Ground-state phase diagram of the hard-core lattice gas on the two-layer bcc(110) film

The infinite two-layer bcc(110) film consists of the integer points (x, y, z) with z = 0 or 1 and x + y + z even, with metric R² = x² + 2y² + 2z². Each site has an occupation n = 0 or 1, and H = Σ V nᵢnⱼ − Σ μ nᵢ, counting each pair once, with couplings labelled by symmetry class. No two particles may form a pair of class 1 or 1′.

class | R² | example | pairs per site
1 | 3 | (0,0,0) to (1,1,0), Δz = 0 | 2
1′ | 3 | (0,0,0) to (1,0,1), Δz = ±1 | 1
2 | 4 | (0,0,0) to (0,1,1), Δz = ±1 | 1
2′ | 4 | (0,0,0) to (2,0,0), Δz = 0 | 1
3 | 8 | (0,0,0) to (2,1,1), Δz = ±1 | 2

Bound the ground-state energy per site, E₀, for all real V₂, V₂′, V₃ and μ.

With spatial averages θ = ⟨n⟩ and P = ⟨nᵢnⱼ⟩, the energy per site is E = −μθ + V₂P₂ + V₂′P₂′ + 2V₃P₃. An inequality that holds in every state of a small cluster can be averaged over all the cluster's symmetry images. That makes it a linear constraint on these moments in any configuration, periodic or not. Below, a, b, c, … are the values on a cluster's sites, in order, and brackets give the classes of their pairs.

On the right triangle a (0,0,0), b (2,0,0), c (0,1,1) [ac in class 2; ab in 2′; bc in 3], the integer N = b+c−a has ⟨N⟩ = θ and ⟨N²⟩ = 3θ − 2P₂ − 2P₂′ + 2P₃, so N(N−1) ≥ 0 gives L₁ = θ − P₂ − P₂′ + P₃ ≥ 0.
On the sites of L₁, (a+b−c)(a+b−c−1) ≥ 0 gives L₂ = θ − P₂ + P₂′ − P₃ ≥ 0.
On the sites of L₁, (a−b+c)(a−b+c−1) ≥ 0 gives L₃ = θ + P₂ − P₂′ − P₃ ≥ 0.
On the rhombus a (0,0,0), b (1,1,0), c (−1,0,1), d (0,1,1) [ab, ac, bd, cd excluded; ad in 2; bc in 3], N = a+b+c+d has ⟨N⟩ = 4θ and ⟨N²⟩ = 4θ + 2P₂ + 2P₃, so (N−1)(N−2) ≥ 0 gives L₄ = 1 − 4θ + P₂ + P₃ ≥ 0.
On the tetrahedron a (0,0,0), b (2,0,0), c (1,1,0), d (1,0,1) [ac, ad, bc, bd excluded; cd in 2; ab in 2′], N = a+b+c+d has ⟨N⟩ = 4θ and ⟨N²⟩ = 4θ + 2P₂ + 2P₂′, so (N−1)(N−2) ≥ 0 gives L₅ = 1 − 4θ + P₂ + P₂′ ≥ 0.
On the tetrahedron a (0,0,0), b (1,1,0), c (1,0,1), d (0,1,1) [ab, ac, bd, cd excluded; ad, bc in 2], N = a+b+c+d has ⟨N⟩ = 4θ and ⟨N²⟩ = 4θ + 4P₂, so (N−1)(N−2) ≥ 0 gives L₆ = 1 − 4θ + 2P₂ ≥ 0.
On the octahedron a (0,0,0), b (2,0,0), c (1,1,0), d (1,0,1), e (0,1,1), f (2,1,1) [ac, ad, bc, bd, ce, cf, de, df excluded; ae, bf, cd in 2; ab, ef in 2′; af, be in 3], N = a+b+c+d+e+f has ⟨N⟩ = 6θ and ⟨N²⟩ = 6θ + 6P₂ + 4P₂′ + 4P₃, so (N−1)(N−2) ≥ 0 gives L₇ = 1 − 6θ + 3P₂ + 2P₂′ + 2P₃ ≥ 0.
On the octahedron a (0,0,0), b (2,0,0), c (1,1,0), d (1,0,1), e (0,1,1), f (2,1,1), add these lines, whose means follow the arrows:
  −2(a + b + e + f) − 3(c + d) → −14θ
  3cd + ae + bf → 5P₂
  ab + ef → 2P₂′
  af + be → 2P₃
Over 19 allowed states the least sum is −3, so L₈ = 3 − 14θ + 5P₂ + 2P₂′ + 2P₃ ≥ 0.

These, with the obvious P₂ ≥ 0, P₂′ ≥ 0 and P₃ ≥ 0, enclose a polytope with 7 vertices. As E is linear, its least value at a vertex bounds E₀ from below.

vertex | k with Lₖ = 0 | θ | P₂ | P₂′ | P₃ | E
I | 1, 2, 3 | 0 | 0 | 0 | 0 | 0
II | 1, 2, 3, 4, 5, 6 | 1/2 | 1/2 | 1/2 | 1/2 | (V₂ + V₂′ + 2V₃ − μ)/2
III | 1, 3, 4, 6, 7, 8 | 1/4 | 0 | 1/4 | 0 | (V₂′ − μ)/4
IV | 1, 2, 4, 5, 7, 8 | 1/3 | 1/3 | 0 | 0 | (V₂ − μ)/3
V | 7 | 1/6 | 0 | 0 | 0 | −μ/6
VI | 4, 5, 6, 8 | 3/8 | 1/4 | 1/4 | 1/4 | (2V₂ + 2V₂′ + 4V₃ − 3μ)/8
VII | 2, 3, 5, 6, 7, 8 | 1/4 | 0 | 0 | 1/4 | (2V₃ − μ)/4

Periodic structures realize these:
I: the empty lattice.
II: particles only where x ≡ 0 mod 2 (4-site cell).
III: particles only where 2x + z ≡ 1 mod 4 (4-site cell).
IV: particles only where x ≡ 0 mod 3 (6-site cell).
V: particles only where 2x + z ≡ 1 mod 6 (6-site cell).
VI: particles only at (0,0,0), (0,2,0), (0,3,1), with periods (2,2,0), (2,−2,0) (8-site cell).
VII: particles only where x + 2y ≡ 0 mod 4 (8-site cell).

As all 7 are realized, the bound is always exact. A realized vertex is a ground state wherever no adjacent vertex (in brackets) is lower, for example:
V: μ ≥ 0 (I), 3V₂′ ≥ μ (III), 2V₂ ≥ μ (IV), 6V₃ ≥ μ (VII).
VI: 2V₂ + 2V₂′ + 4V₃ ≥ μ (II), μ ≥ 2V₂ + 4V₃ (III), 2V₂ + μ ≥ 6V₂′ + 12V₃ (IV), μ ≥ 2V₂ + 2V₂′ (VII).
VII: μ ≥ 2V₃ (I), 2V₂ + 2V₂′ + 2V₃ ≥ μ (II), V₂′ ≥ 2V₃ (III), 4V₂ ≥ 6V₃ + μ (IV), μ ≥ 6V₃ (V), 2V₂ + 2V₂′ ≥ μ (VI).

The last table starts from the box in which each moment has its own range, and admits the Lₖ by cluster size. It counts the region's vertices and those that a structure realizes. The searches whose results were kept took 0.07 s, with candidate clusters and inequalities already listed.

inequalities | vertices | realized | relative volume
none | 16 | 1 | 937
up to 3 sites | 6 | 1 | 117
up to 4 sites | 6 | 5 | 1.12
up to 6 sites | 7 | 7 | 1.00